Building the Kantorovich potential of three electrons on 6 sites of a square lattice

A finite lattice model has three electrons, at most one per site. The sites are A (1,0), B (2,0), C (0,1), D (1,1), E (1,2), F (2,2):

    A B
  C D
    E F

The gate-screened pair energy 100(1/r − 1/√(r² + 16)) is rounded to w = 76, 47, 28, 23 at squared distances r² = 1, 2, 4, 5. The mean occupations are ρ = A 0.8, B 0.6, C 0.2, D 0.2, E 0.8, F 0.4. A plan is a mixture of configurations (lists of occupied sites) with these means, and V is the least mean repulsion of any plan. No quantum state with these occupations has less.

The pair energies are
   B  C  D  E  F
A 76 47 76 28 23
B    23 47 23 28
C       76 47 23
D          76 47
E             76

Given any potential u on the sites, call a configuration's repulsion minus its sum of u its net energy. If c is the lowest of the 20 net energies, averaging gives V ≥ c + Σ u_i ρ_i. Start from the potential of ρ less the one unit of charge nearest the site (its own first), rounded: u = A 87, B 74, C 70, D 123, E 76, F 64. The lowest is BDF, with c = 122 − 74 − 123 − 64 = −139, so V ≥ −139 + 239 = 100.

If every lowest configuration has at most k electrons in a set S, but ρ(S) > k, raising u on S by δ gains δ(ρ(S) − k), until a fuller configuration ties. Each step scans many sets for an S with a large gain. It lists the configurations that are lowest, then one that ties with them soonest and its present net energy.
1. S = AE has ρ = 1.6 but gets none from BDF. ACF has 1 there, at 93 − 87 − 70 − 64 = −128, so δ = 11. Now u = (98, 74, 70, 123, 87, 64), c = −139, V ≥ 117.6.
2. S = ABEF has ρ = 2.6 but gets 2 from ACF, ADF, BDF. ABE has 3 there, at 127 − 98 − 74 − 87 = −132, so δ = 7. Now u = (105, 81, 70, 123, 94, 71), c = −153, V ≥ 121.8.
3. S = EF has ρ = 1.2 but gets 1 from ABE, ACF, ADF, BDF. AEF has 2 there, at 127 − 105 − 94 − 71 = −143, so δ = 10. Now u = (105, 81, 70, 123, 104, 81), c = −163, V ≥ 123.8.
4. S = CDE has ρ = 1.2 but gets 1 from ABE, ACF, ADF, AEF, BDF. BCE has 2 there, at 93 − 81 − 70 − 104 = −162, so δ = 1. Now u = (105, 81, 71, 124, 105, 81), c = −164, V ≥ 124.

The lowest configurations can now be mixed into ρ, and such a plan attains the bound:
probability | configuration | repulsion | sum of u
0.4 | ABE | 76 + 28 + 23 = 127 | 291
0.2 | ACF | 47 + 23 + 23 = 93 | 257
0.2 | AEF | 28 + 23 + 76 = 127 | 291
0.2 | BDE | 47 + 23 + 76 = 146 | 310
Hence V = 0.4·127 + 0.2·93 + 0.2·127 + 0.2·146 = 124, which is 36.24 below the mean field, Σ_{i<j} w_ij ρ_i ρ_j = 160.24. Relative to that 36.24, the gap was 66% initially, 18% after step 1, 6.1% after step 2 and 0.55% after step 3.